Two-electron density-matrix bounds for trans-1,2-dichloroethylene (ClCHCHCl), (12e, 11o)

The model geometry is planar C2h, with these bond lengths in Å: C1–Cl1, C2–Cl2 1.71; C1–C2 1.32; C1–H1, C2–H2 1.08. Angles: Cl1–C1–C2 121°, H1–C1–C2 124°. Dihedral: Cl1–C1–C2–Cl2 180°. H is the Coulomb Hamiltonian of 12 electrons in the 11 natural orbitals of a ¹Ag CASSCF/cc-pVDZ solution, with 18 inner orbitals (8 ag, 1 bg, 2 au, 7 bu) kept full. This finite model is defined by its integrals in double precision, and its lower bounds say nothing about the continuum.

Orbitals (C2h labels; main atomic weights):
1 (bg): nonbonding π; Cl 3p 95%
2 (bu): σ(C–H); C 2p 42%, H 1s 37%
3 (ag): σ(C–H); H 1s 46%, C 2p 36%
4 (ag): σ(C–Cl); Cl 3p 65%, C 2p 27%
5 (bu): σ(C–Cl); Cl 3p 54%, C 2p 32%
6 (au): π(C1–C2); C 2p 98%
7 (bg): π*(C1–C2); C 2p 95%
8 (bu): σ*(C–Cl); Cl 3p 41%, C 2p 25%, C 2s 20%
9 (ag): σ*(C–Cl); C 2p 30%, Cl 3p 29%, C 2s 25%
10 (bu): σ*(C–H); H 1s 57%, C 2p 26%
11 (ag): σ*(C–H); C 2p 45%, H 1s 41%

The determinant Φ with occupations |22222200000⟩ lies at −995.8769 hartree. E is H's lowest singlet eigenvalue, in millihartree (mEh) from there, and −E will be called the correlation energy. How closely does each positivity condition bound E, and what does it forbid?

Energy bounds are rounded outwards (lower ones down, upper ones up). The gaps and percentages that follow come from the printed numbers, and are rounded down where marked ≥.

⟨H⟩ is linear in the one- and two-electron density matrices (the moments), so its minimum under conditions that every state obeys is a lower bound, here certified in interval arithmetic. The minimizing moments are called the optimum. With annihilators a, occupations n = a†a and their total N, ⟨B†B⟩ ≥ 0 for any linear combination B of monomials aa (D), a†a† (Q) or a†a (G). For aaa (T1) or a†aa (T2), the three-electron terms cancel in ⟨B†B + BB†⟩ ≥ 0. The moments are spin-invariant, and obey the sum rules ⟨X(N − 12)⟩ = ⟨XS_z⟩ = 0 for X = 1 or a†a. So the 12 electrons form 21 singlet and 45 triplet pairs, and the 10 holes 15 and 30. The 1,069 distinct moments fill blocks of these sizes.
operators | Ag | Bg | Au | Bu
D, Q, spin 0 | 24 | 12 | 12 | 18
D, Q, spin 1 | 13 | 12 | 12 | 18
G, spin 0 | 37 | 24 | 24 | 36
G, spin 1 | 37 | 24 | 24 | 36
T1, spin 1/2 | 120 | 100 | 100 | 120
T1, spin 3/2 | 40 | 40 | 45 | 40
T2, spin 1/2 | 364 | 302 | 301 | 364
T2, spin 3/2 | 160 | 140 | 145 | 160

H couples Φ by V = 141 mEh to a function with occupations |22222020000⟩ that lies Δ = 674 above it, so those two alone reach about Δ/2 − √(V² + Δ²/4) = −28. Full CI (15,472 ¹Ag functions) gives a state Ψ with the leading weights |22222200000⟩ 0.917, |22222020000⟩ 0.031, |22211201100⟩ 0.0075, |21122200011⟩ 0.0047, |22221110100⟩ 0.0030, |22202202000⟩ 0.0025 and occupations 1.997, 1.980, 1.980, 1.975, 1.974, 1.924, 0.080, 0.027, 0.026, 0.019, 0.018. Ψ proves E ≤ −115.664 and is numerically exact, so a lower bound's gap to that is its own slack. Among cheaper upper bounds, CISD (142 functions) gives −108.4, CISDT (898 functions) gives −109.0 and CISDTQ (3,472 functions) gives −115.45.

In the ladder, Pauli caps each spin orbital at one electron. An eigenvalue is the least value of a condition's mean square over B with coefficients of norm 1, and the last column has those below −10⁻⁵ of the next two conditions, at each optimum.
conditions | E ≥ | gap | gap over −E | seconds | eigenvalues
D | −9931 | 9815.336 | 8486% | 0.4 | Q −4.9, G −29
D+Pauli | −6455 | 6339.336 | 5481% | 0.5 | Q −1.0, G −10
DQ | −1924 | 1808.336 | 1563% | 0.6 | G −4.0, T1 −0.50
DG | −136.5 | 20.836 | 18% | 0.6 | Q −0.042, T1 −0.040
DQG | −130.31 | 14.646 | 13% | 0.7 | T1 −0.0074, T2 −0.012
DQG+T1 | −120.32 | 4.656 | 4.0% | 2.0 | T2 −0.0029
DQG+T2 | −116.086 | 0.422 | 0.36% | 17 | –
DQG+T1+T2 | −116.086 | 0.422 | 0.36% | 19 | –

D alone lets orbital 5 [σ(C–Cl)] hold 3.37 electrons, and Pauli closes 35% of the D gap.

The D+Pauli optimum violates Q, for example on orbitals 2 [σ(C–H)] and 5 [σ(C–Cl)]. For B = a†₂↑a†₅↑, B†B = (1−n₂↑)(1−n₅↑) = 1 − n₂↑ − n₅↑ + n₂↑n₅↑ has the rounded mean 0.000 in Ψ, but −0.993 in that optimum. In all, Q closes 71% of the D+Pauli gap. Imposing this inequality alone gives E ≥ −6329, or 2.8% of the gain from Q. All of Q on these 2 orbitals gives E ≥ −6295, or 3.5% of that gain.

The DQ optimum violates G, for example on orbitals 10, 11 [σ*(C–H)]. Take B₁ = a†₁₁↑a₁₀↓ and B₂ = a†₁₀↑a₁₁↓.
rounded mean of | Ψ | DQ
B₁†B₁ = n₁₀↓(1−n₁₁↑) = n₁₀↓ − n₁₀↓n₁₁↑ | 0.007 | −0.071
B₂†B₂ = (1−n₁₀↑)n₁₁↓ = n₁₁↓ − n₁₀↑n₁₁↓ | 0.006 | −0.071
B₁†B₂ = a†₁₀↓a₁₁↑a†₁₀↑a₁₁↓ = −a†₁₀↑a†₁₀↓a₁₁↓a₁₁↑ | −0.003 | 0.951
The last column's −0.071 for B₁ is already impossible, and the cross term makes it worse. For B = B₁ − B₂, ⟨B†B⟩ = −0.071 − 0.071 − 2×0.951 = −2.044, against 0.019 in Ψ. In all, G closes 99.2% of the DQ gap. Imposing this 2×2 block alone gives E ≥ −1920, or 0.2% of the gain from G. All of G on these 2 orbitals gives E ≥ −1918, or 0.3% of that gain.

The DG optimum violates Q, for example on orbitals 3 [σ(C–H)], 6 [π(C1–C2)] and 7 [π*(C1–C2)]. Take B₁ = a†₇↑a†₇↓, B₂ = a†₆↑a†₆↓ and B₃ = a†₃↑a†₃↓.
rounded mean of | Ψ | DG
B₁†B₁ = (1−n₇↑)(1−n₇↓) = 1 − n₇↑ − n₇↓ + n₇↑n₇↓ | 0.954 | 0.953
B₂†B₂ = (1−n₆↑)(1−n₆↓) = 1 − n₆↑ − n₆↓ + n₆↑n₆↓ | 0.033 | 0.036
B₃†B₃ = (1−n₃↑)(1−n₃↓) = 1 − n₃↑ − n₃↓ + n₃↑n₃↓ | 0.004 | 0.005
B₁†B₂ = a₇↓a₇↑a†₆↑a†₆↓ = a†₆↑a†₆↓a₇↓a₇↑ | −0.177 | −0.180
B₁†B₃ = a₇↓a₇↑a†₃↑a†₃↓ = a†₃↑a†₃↓a₇↓a₇↑ | −0.010 | −0.045
B₂†B₃ = a₆↓a₆↑a†₃↑a†₃↓ = a†₃↑a†₃↓a₆↓a₆↑ | 0.002 | −0.011
For B = B₁ + 3B₂ + 3B₃, the last column gives ⟨B†B⟩ = 0.953 + 9×0.036 + 9×0.005 − 6×0.180 − 6×0.045 − 18×0.011 = −0.226, against 0.201 in Ψ. In all, Q closes 30% of the DG gap. Imposing this 3×3 block alone gives E ≥ −136.3, or 3.2% of the gain from Q. All of Q on these 3 orbitals gives E ≥ −136.3, or 3.2% of that gain.

The DQG optimum violates T1, for example on orbitals 2, 3 [σ(C–H)], 5 [σ(C–Cl)] and 10 [σ*(C–H)]. Take B₁ = a₁₀↑a₅↑a₃↑ and B₂ = a₁₀↑a₃↑a₂↑ (braces are anticommutators).
rounded mean of | Ψ | DQG
{B₁†, B₁} = n₃↑n₅↑n₁₀↑ + (1−n₃↑)(1−n₅↑)(1−n₁₀↑) = 1 − n₃↑ − n₅↑ − n₁₀↑ + n₃↑n₅↑ + n₃↑n₁₀↑ + n₅↑n₁₀↑ | 0.0050 | 0.0042
{B₂†, B₂} = n₂↑n₃↑n₁₀↑ + (1−n₂↑)(1−n₃↑)(1−n₁₀↑) | 0.0011 | 0.0006
{B₁†, B₂} = −[n₃↑n₁₀↑ − (1−n₃↑)(1−n₁₀↑)]a†₅↑a₂↑ = (1 − n₃↑ − n₁₀↑)a†₅↑a₂↑ | −0.0008 | −0.0030
In the last column the cross term's size exceeds the Cauchy–Schwarz limit √(0.0042×0.0006) = 0.0016. For B = B₁ + 2B₂, ⟨B†B + BB†⟩ = 0.0042 + 4×0.0006 − 4×0.0030 = −0.0054, against 0.0062 in Ψ. In all, T1 closes 68% of the DQG gap. Imposing this 2×2 block alone gains next to nothing. All of T1 on these 4 orbitals gives E ≥ −130.29, or 0.2% of the gain from T1.

The DQG optimum violates T2, for example on orbitals 2, 3 [σ(C–H)] and 6 [π(C1–C2)]. Take B₁ = a†₃↓a₆↑a₂↑ and B₂ = a†₂↓a₆↑a₃↑.
rounded mean of | Ψ | DQG
{B₁†, B₁} = n₂↑(1−n₃↓)n₆↑ + (1−n₂↑)n₃↓(1−n₆↑) = n₃↓ − n₂↑n₃↓ + n₂↑n₆↑ − n₃↓n₆↑ | 0.0056 | 0.0042
{B₂†, B₂} = (1−n₂↓)n₃↑n₆↑ + n₂↓(1−n₃↑)(1−n₆↑) | 0.0049 | 0.0018
{B₁†, B₂} = −[n₆↑ + (1−n₆↑)]a†₂↑a†₂↓a₃↓a₃↑ = −a†₂↑a†₂↓a₃↓a₃↑ | −0.0038 | −0.0039
In the last column the cross term's size exceeds the Cauchy–Schwarz limit √(0.0042×0.0018) = 0.0027. For B = B₁ + B₂, ⟨B†B + BB†⟩ = 0.0042 + 0.0018 − 2×0.0039 = −0.0018, against 0.0029 in Ψ. In all, T2 closes 97% of the DQG gap. Imposing this 2×2 block alone gains next to nothing. All of T2 on these 3 orbitals gives E ≥ −130.29, or 0.1% of the gain from T2.

The DQG+T1 optimum violates T2, for example on orbitals 1 [nonbonding π], 6 [π(C1–C2)] and 7 [π*(C1–C2)]. Take B₁ = a†₆↓a₇↑a₆↑ and B₂ = a†₁↓a₇↑a₁↑.
rounded mean of | Ψ | DQG+T1
{B₁†, B₁} = n₆↑(1−n₆↓)n₇↑ + (1−n₆↑)n₆↓(1−n₇↑) = n₆↓ − n₆↑n₆↓ + n₆↑n₇↑ − n₆↓n₇↑ | 0.00291 | 0.00494
{B₂†, B₂} = n₁↑(1−n₁↓)n₇↑ + (1−n₁↑)n₁↓(1−n₇↑) | 0.00009 | 0.00002
{B₁†, B₂} = [n₇↑ + (1−n₇↑)]a†₁↓a†₆↑a₆↓a₁↑ = a†₁↓a†₆↑a₆↓a₁↑ | −0.00003 | −0.00072
In the last column the cross term's size exceeds the Cauchy–Schwarz limit √(0.00494×0.00002) = 0.00031. For B = B₁ + 5B₂, ⟨B†B + BB†⟩ = 0.00494 + 25×0.00002 − 10×0.00072 = −0.00176, against 0.00486 in Ψ. In all, T2 closes 91% of the DQG+T1 gap. Imposing this 2×2 block alone gains next to nothing. All of T2 on these 3 orbitals gains next to nothing.

The optima's moments, here and above, are uncertified. In this selection, n with no arrow counts both spins, and S is an orbital's spin.
rounded mean of | Ψ | DQG+T1+T2 | DQG+T1 | DQG | DQ
n₁ | 1.997 | 1.997 | 1.996 | 1.996 | 1.987
n₂ | 1.980 | 1.980 | 1.979 | 1.977 | 1.000
n₃ | 1.980 | 1.979 | 1.977 | 1.976 | 1.000
n₄ | 1.975 | 1.974 | 1.972 | 1.971 | 1.000
n₅ | 1.974 | 1.973 | 1.973 | 1.970 | 1.001
n₆ | 1.924 | 1.924 | 1.919 | 1.913 | 1.001
n₇ | 0.080 | 0.080 | 0.084 | 0.090 | 1.011
n₈ | 0.027 | 0.028 | 0.032 | 0.032 | 1.000
n₉ | 0.026 | 0.027 | 0.029 | 0.030 | 1.000
n₁₀ | 0.019 | 0.019 | 0.021 | 0.023 | 1.000
n₁₁ | 0.018 | 0.019 | 0.018 | 0.022 | 1.000
a†₇↑a†₇↓a₆↓a₆↑ | −0.177 | −0.177 | −0.178 | −0.180 | −0.092
a†₈↑a†₈↓a₄↓a₄↑ | −0.051 | −0.052 | −0.059 | −0.068 | 0.287
a†₈↑a†₈↓a₅↓a₅↑ | −0.049 | −0.050 | −0.050 | −0.050 | −0.253
S₄·S₅ | −0.007 | −0.007 | −0.005 | −0.004 | 0.969
S₈·S₉ | −0.006 | −0.006 | −0.005 | −0.005 | 0.632

So −116.086 ≤ E ≤ −115.664. CISD provably holds at least 108.4/130.31 ≥ 83.1% of the correlation energy by DQG, and 108.4/116.086 ≥ 93.3% by DQG+T1+T2.